Nine spin-polarized electrons on Haldane's sphere at 2l = 17 with Coulomb repulsion in the n = 2 level

N = 9 spin-polarized electrons share the 18 orbitals of one Landau level on a sphere, a finite shell with l = 17/2. That is one flux quantum above the value 2l = 2 N − 2 of the composite-fermion liquid ν = 1/2 state. With n_m the number of pairs of angular momentum 2l − m (m odd), and Haldane's pseudopotentials V_m as coefficients,
H = 0.4629 n₁ + 0.4287 n₃ + 0.37 n₅ + 0.3009 n₇ + 0.2685 n₉ + 0.2497 n₁₁ + 0.2383 n₁₃ + 0.2318 n₁₅ + 0.2292 n₁₇.
These are the rounded values for 1/r (in units of e²/εℓ) in the n = 2 Landau level, with r the chord in magnetic lengths ℓ and radius √(13/2). There is no neutralizing background. Bound the ground-state energy E.

Bounds are rounded outwards (lower ones down, upper ones up), and the certificate's constant down. Gaps come from the printed numbers, and the shares of the excess are rounded to sum to 100%.

The 9 numbers n_m ≥ 0 sum to 36. Spread evenly over the pair states they give 12.852, the mean energy of all 48,620 states. The occupations 110000001111111000 of the L_z orbitals give E ≤ 12.496. An unrestricted determinant (0.2 s) gives E ≤ 12.486. The best vector in 1,667 occupation states (0.1 s) gives E ≤ 12.395. Gaps to the best upper bound are given as shares of the 0.457 gained below that mean.

Minimizing ⟨H⟩ over mean n_m, under conditions that every state obeys, bounds E from below. The rank-k density multipole has the square G_k = 9 + 2 Σ R_k(m) n_m ≥ 0, where the 6j symbol in R_k(m) = 18(−1)^m{17/2 17/2 17−m; 17/2 17/2 k} makes it a polynomial in x = (17 − m)(18 − m)/161.5 − 1: R₁ = x, R₂ = (969 x² + 6 x − 323)/640.
With G₁ alone, the minimum 11.959 has n₁ = 167/24 and n₇ = 697/24, where R₁ ≈ 0.684, −0.319 and G₁ = 0. Dually, with rounded multipliers, every V_m ≥ 0.3524 + 0.1615 R₁, and Σ R_k n_m ≥ −4.5, so E ≥ 36·0.3524 − 4.5·0.1615 ≥ 11.959.
With G₁ and G₂ alone, the minimum 12.014 has n₁ ≈ 9.25, n₇ ≈ 16.99 and n₉ ≈ 9.76, where R₂ ≈ 0.211, −0.354, −0.045 and G₁ = G₂ = 0. Dually, again with rounded multipliers, every V_m ≥ 0.3545 + 0.1544 R₁ + 0.0127 R₂, so E ≥ 36·0.3545 − 4.5·0.1671 ≥ 12.010.
With G₁, …, G₄ alone, the minimum 12.026 has n₁ ≈ 9.07, n₇ ≈ 19.28, n₉ ≈ 6.92 and n₁₇ ≈ 0.722, where R₄ ≈ −0.440, 0.066, −0.361, 1.000 and G₁ = G₂ = G₄ = 0.
With G₁, …, G₅ alone, the minimum 12.220 has n₁ ≈ 6.84, n₃ ≈ 5.07, n₇ ≈ 16.93 and n₁₁ ≈ 7.17, where R₅ ≈ −0.465, 0.353, −0.360, 0.417 and G₁ = G₄ = G₅ = 0.
Each row gives the bound, and the multipole that its minimum violates most, both from unrounded n_m.
conditions | E ≥ | gap | worst multipole | time
G_k, k ≤ 1 | 11.959 | 95% | G₅ = −18 | <1 ms
G_k, k ≤ 2 | 12.014 | 83% | G₅ = −12 | <1 ms
G_k, k ≤ 3 | 12.014 | 83% | G₅ = −12 | <1 ms
G_k, k ≤ 4 | 12.026 | 81% | G₅ = −15 | <1 ms
G_k, k ≤ 5 | 12.220 | 38% | G₉ = −7.3 | <1 ms
G_k, k ≤ 6 | 12.220 | 38% | G₉ = −7.3 | <1 ms
G_k, k ≤ 8 | 12.220 | 38% | G₉ = −7.3 | 1 ms
G_k, k ≤ 10 | 12.238 | 34% | all ≥ 0 | 2 ms
Onsager's choice, subtracting the potential's own multipole expansion, gives 11.423 (gap 213%).

A rounded certificate for the full linear program subtracts
0.0854 G₁ + 0.0047 G₂ + 0.012 G₄ + 0.0167 G₅ + 0.003 G₉
from H, leaving the constant −1.09620 and pair energies ≥ 0.37036. So E ≥ 36·0.37036 − 1.09620 ≥ 12.236. The best trial state's excess of 0.159 over that sits, by unrounded values, in G₅ (41%), G₄ (26%), n₁₅ (10%), G₂ (9%) and G₉ (8%), with the other 6% in smaller terms. The unrounded certificate, which isn't printed, proves the stronger 12.238.

For cubic O, O†O + OO† has no three-body part, so it constrains the n_m too. Its positivity for O = a†a†a† (T1: 21 blocks up to 3×3, 40 ms) gives 12.322 (gap 16%). Adding O = a†a†a (T2: 25 blocks up to 9×9, 90 ms) gives 12.342 (gap 12%). In all, 12.342 ≤ E ≤ 12.395, with the lower bound from the run with T2, whose own certificate isn't printed.

The mean n_m at each optimum, and the structure factor from all the unrounded n_m (uncertified):
m | x | spread evenly | linear program | + T1, T2 | best trial
1 | 0.68 | 7.76 | 6.97 | 6.84 | 6.61
3 | 0.30 | 6.82 | 3.81 | 4.30 | 5.19
5 | −0.03 | 5.88 | 2.73 | 4.87 | 5.04
7 | −0.32 | 4.94 | 13.21 | 9.25 | 8.01
9 | −0.55 | 4.00 | 4.06 | 4.77 | 4.57
11 | −0.74 | 3.06 | 5.21 | 4.04 | 3.98
13 | −0.88 | 2.12 | 0 | 1.38 | 1.72
15 | −0.96 | 1.18 | 0 | 0.54 | 0.87
17 | −1.00 | 0.24 | 0 | 0.003 | 0.001
G_k/9 for k = 1, …, 12, linear program: 0, 0, 2.03, 0, 0, 0.80, 1.01, 0.48, 0, 1.26, 1.43, 0.22.
+ T1, T2: 0.00, 0.24, 1.49, 0.28, 0.26, 0.61, 0.83, 0.56, 0.46, 0.89, 0.94, 0.41.
Best trial: 0.01, 0.35, 1.21, 0.38, 0.43, 0.62, 0.79, 0.53, 0.48, 0.76, 0.86, 0.41.

Adding ⟨H⟩ ≤ 12.395 and extremizing each quantity proves that every ground state has 5.63 ≤ ⟨n₁⟩ ≤ 8.67, 3.16 ≤ ⟨n₃⟩ ≤ 6.82, 6.31 ≤ ⟨G₃⟩ ≤ 13.67 and G₁ ≤ 0.658. As L(L + 1) = 80.75 G₁, its angular momentum is L ≤ 13/2, out of a possible 81/2.